A particle in a wavy disc with the harmonics 5 and 6

A hard wall follows (0.8ρ cos t, ρ sin t), with ρ = 1 + 0.1 cos 5t + 0.02 cos 6t. Bound the lowest eigenvalue λ of the continuum −∇² inside.

Bounds, including those on the sums u and v, are rounded outwards (lower ones down, upper ones up). Percentages come from the printed bounds.

The area is 0.80416π, so Faber–Krahn gives λ ≥ 7.191. In polar coordinates, these two sums solve −∇²ψ = k²ψ exactly, for k = 2.71 and 2.87:

u = J₀(2.71r) + 0.01 J₁(2.71r) cos θ − 0.31 J₂(2.71r) cos 2θ + 0.33 J₃(2.71r) cos 3θ + 0.24 J₄(2.71r) cos 4θ + 7 J₅(2.71r) cos 5θ + 6.6 J₆(2.71r) cos 6θ
v = J₀(2.87r) − 0.03 J₁(2.87r) cos θ − 0.27 J₂(2.87r) cos 2θ + 0.33 J₃(2.87r) cos 3θ + 0.16 J₄(2.87r) cos 4θ + 4.9 J₅(2.87r) cos 5θ + 3.5 J₆(2.87r) cos 6θ

Along the part of the wall that symmetry doesn't repeat, with each term rounded to four decimals and left out if that gives zero:

t | r, θ | u on the wall | v on the wall
0° | 0.896, 0.0° | −0.0121 + 0.0051 − 0.1350 + 0.0671 + 0.0161 + 0.1198 + 0.0237 = 0.0847 | −0.0833 − 0.0144 − 0.1230 + 0.0759 + 0.0130 + 0.1083 + 0.0173 = −0.0062
15° | 0.836, 18.5° | 0.0742 + 0.0052 − 0.1009 + 0.0325 + 0.0035 − 0.0040 − 0.0058 = 0.0047 | 0.0028 − 0.0148 − 0.0929 + 0.0370 + 0.0028 − 0.0036 − 0.0042 = −0.0729
30° | 0.763, 35.8° | 0.1845 + 0.0046 − 0.0359 − 0.0139 − 0.0074 − 0.0576 − 0.0079 = 0.0664 | 0.1155 − 0.0136 − 0.0335 − 0.0159 − 0.0060 − 0.0526 − 0.0058 = −0.0119
45° | 0.842, 51.3° | 0.0661 + 0.0034 + 0.0279 − 0.0524 − 0.0117 − 0.0208 + 0.0103 = 0.0228 | −0.0053 − 0.0097 + 0.0257 − 0.0596 − 0.0095 − 0.0188 + 0.0075 = −0.0697
60° | 1.021, 65.2° | −0.1710 + 0.0018 + 0.0955 − 0.0847 − 0.0039 + 0.1767 + 0.0415 = 0.0559 | −0.2352 − 0.0046 + 0.0848 − 0.0942 − 0.0031 + 0.1582 + 0.0300 = −0.0641
75° | 1.083, 77.9° | −0.2375 + 0.0008 + 0.1370 − 0.0581 + 0.0197 + 0.2392 − 0.0200 = 0.0811 | −0.2948 − 0.0019 + 0.1197 − 0.0641 + 0.0156 + 0.2130 − 0.0144 = −0.0269
90° | 0.980, 90.0° | −0.1226 + 0.1442 + 0.0216 − 0.0389 = 0.0043 | −0.1902 + 0.1292 + 0.0173 − 0.0282 = −0.0719
105° | 0.892, 102.1° | −0.0071 − 0.0011 + 0.1227 + 0.0394 + 0.0105 − 0.1024 − 0.0069 = 0.0551 | −0.0784 + 0.0030 + 0.1119 + 0.0445 + 0.0085 − 0.0926 − 0.0051 = −0.0082
120° | 0.925, 114.8° | −0.0522 − 0.0021 + 0.0899 + 0.0693 − 0.0028 − 0.1148 + 0.0242 = 0.0115 | −0.1226 + 0.0057 + 0.0814 + 0.0781 − 0.0023 − 0.1035 + 0.0176 = −0.0456
135° | 0.970, 128.7° | −0.1097 − 0.0029 + 0.0314 + 0.0713 − 0.0189 + 0.0391 + 0.0226 = 0.0329 | −0.1779 + 0.0078 + 0.0282 + 0.0799 − 0.0151 + 0.0352 + 0.0164 = −0.0255
150° | 0.911, 144.2° | −0.0332 − 0.0041 − 0.0431 + 0.0209 − 0.0136 + 0.1292 − 0.0214 = 0.0347 | −0.1040 + 0.0113 − 0.0392 + 0.0236 − 0.0110 + 0.1167 − 0.0156 = −0.0182
165° | 0.794, 161.5° | 0.1376 − 0.0053 − 0.0953 − 0.0287 + 0.0029 + 0.0031 − 0.0043 = 0.0100 | 0.0673 + 0.0155 − 0.0884 − 0.0329 + 0.0024 + 0.0028 − 0.0032 = −0.0365
180° | 0.736, 180.0° | 0.2270 − 0.0058 − 0.1090 − 0.0423 + 0.0081 − 0.0487 + 0.0078 = 0.0371 | 0.1596 + 0.0170 − 0.1018 − 0.0486 + 0.0066 − 0.0444 + 0.0057 = −0.0059

A fine grid with a bound on the second derivative proves u ≥ 0.0017 and v ≤ −0.0058 on the whole wall. As v(0) = 1, a nodal domain of v lies inside, so λ ≤ 2.87² = 8.2369. If u were negative somewhere inside, that nodal domain would have the level 2.71², and so by Faber–Krahn an area of at least 0.7874π. For r ≤ 0.15, |Jₘ(x)| ≤ (x/2)ᵐ/m! gives u ≥ J₀(0.4065) − 0.009 > 0. The remaining area 0.78166π is too small. So u is positive, and by Barta λ ≥ 2.71² = 7.3441. Linear programs for the coefficients, which must leave a margin for the gaps in the grid, give:

highest order | lower | upper | gap/upper | time
0 | 4.8 | 10.7 | 55% | 0.1 s
1 | 5.1 | 10.3 | 50% | 0.3 s
2 | 6.10 | 9.16 | 33% | 0.3 s
4 | 6.15 | 9.04 | 32% | 0.3 s
7 | 7.39 | 8.14 | 9.2% | 0.7 s
11 | 7.61 | 7.92 | 3.9% | 1.0 s
17 | 7.69 | 7.84 | 1.9% | 1.2 s

The best lower bound, 7.69, beats Faber–Krahn by 6.9%.